Temple and Schur bounds for Cr₅ as a trigonal bipyramid without equatorial bonds

All 5 sites are Cr³⁺ (s = 3/2). H = Σ J Sᵢ·Sⱼ over 6 bonds (model values, cm⁻¹):
J = 9 on 1–4
J = 8 on 1–5, 2–4, 2–5, 3–4, 3–5
Bound E(S), the lowest energy of total spin S, and find the ground state's spin.

Bounds are rounded outwards (lower ones down, upper ones up), and the squared elements w and the terms of Schur's sum are rounded up. Errors and differences come from the printed numbers.

With S(…) summing spins, H is H₀ = 8 S(1,2,3)·S(4,5) plus V = S₁·S₄. If S(1,3), S(1,2,3) and S(4,5) have spins a, b and c, H₀ has Kambe's levels ε = −4 b(b+1) − 4 c(c+1) + 4 S(S+1). Also S₁·S₄ ≥ −(3/2)×(3/2 + 1) = −3.75.

By Weyl, a sector's nth level is at least its nth ε − 3.75; ρ is this bound for n = 2. Its first Kambe state has ⟨H⟩ = η ≥ E, where each bond of V adds J × projection factors × the dot product of the groups it joins. V's squared elements w to other states follow from 6j symbols, and only nonzero ones are listed. Temple gives E ≥ η − Σw/(ρ − η) if η < ρ. The Schur complement gives E ≥ L if L < ρ and Σ w/(ε − 3.75 − L) ≤ η − L.

S = 3/2, 34 multiplets: (a, b, c) = (3, 9/2, 3) at ε = −132, (2, 7/2, 3) at −96, (3, 7/2, 3) at −96, (2, 7/2, 2) at −72, …
  η = −132 + 1×(1/3)×(1/2)×(−33/2) = −134.75, and ρ = −99.75.
  To (2, 7/2, 3) at −96: w = 15/64 < 0.2344
  To (3, 7/2, 3) at −96: w = 5/64 < 0.07813
  To (2, 7/2, 2) at −72: w = 45/64 < 0.7032
  To (3, 7/2, 2) at −72: w = 15/64 < 0.2344
  Temple: E ≥ −134.75 − 1.25013/35 ≥ −134.7858.
  Schur: L = −134.7749 works, as 0.2344/35.0249 + 0.07813/35.0249 + 0.7032/59.0249 + 0.2344/59.0249 ≤ 0.0067 + 0.00224 + 0.01192 + 0.00398 = 0.02484 ≤ 0.0249.

S = 5/2, 36 multiplets: (a, b, c) = (3, 9/2, 3) at ε = −112, (3, 9/2, 2) at −88, (2, 7/2, 3) at −76, (3, 7/2, 3) at −76, …
  η = −112 + 1×(1/3)×(1/2)×(−14) = −343/3, between −114.333334 and −114.333333, and ρ = −91.75.
  To (3, 9/2, 2) at −88: w < 0.38195
  To (2, 7/2, 3) at −76: w < 0.57292
  To (3, 7/2, 3) at −76: w < 0.19098
  To (2, 7/2, 2) at −52: w < 0.57292
  To (3, 7/2, 2) at −52: w < 0.19098
  Temple: E ≥ −114.333334 − 1.90975/22.583333 ≥ −114.4179.
  Schur: L = −114.3853 works, as 0.38195/22.6353 + 0.57292/34.6353 + 0.19098/34.6353 + 0.57292/58.6353 + 0.19098/58.6353 ≤ 0.016875 + 0.016542 + 0.005515 + 0.009771 + 0.003258 = 0.051961 ≤ 0.051966.

Diagonalization certifies −134.7734344 ≤ E(3/2) ≤ −134.7734343. Errors from that upper end, relative to η − E ≈ −134.75 + 134.7734343 = 0.0234343, with Schur and Ritz keeping the lowest Kambe states exactly:
  Weyl: ≥ −135.75 (4167%)
  Temple: ≥ −134.7858 (53%)
  1 state: ≥ −134.7749 (6.3%), ≤ −134.75 (100%)
  3 states: ≥ −134.77411 (2.9%), ≤ −134.7583 (65%)
  5 states: ≥ −134.7734351 (<0.01%), ≤ −134.773417 (0.074%)
With the true second level, about −98.61, in place of ρ, Temple's formula would give −134.75 − 1.25013/36.14 ≈ −134.7846, an error of 48%.

For other spins Weyl gives E(1/2) ≥ −111.75 from (2, 7/2, 3), E(7/2) ≥ −87.75 from (3, 9/2, 3), E(9/2) ≥ −51.75 from (3, 9/2, 3), and no less for the rest. So S = 3/2 is lowest, by between −114.3853 + 134.7734343 = 20.3881343 and −114.333333 + 134.7734344 = 20.4401014 cm⁻¹.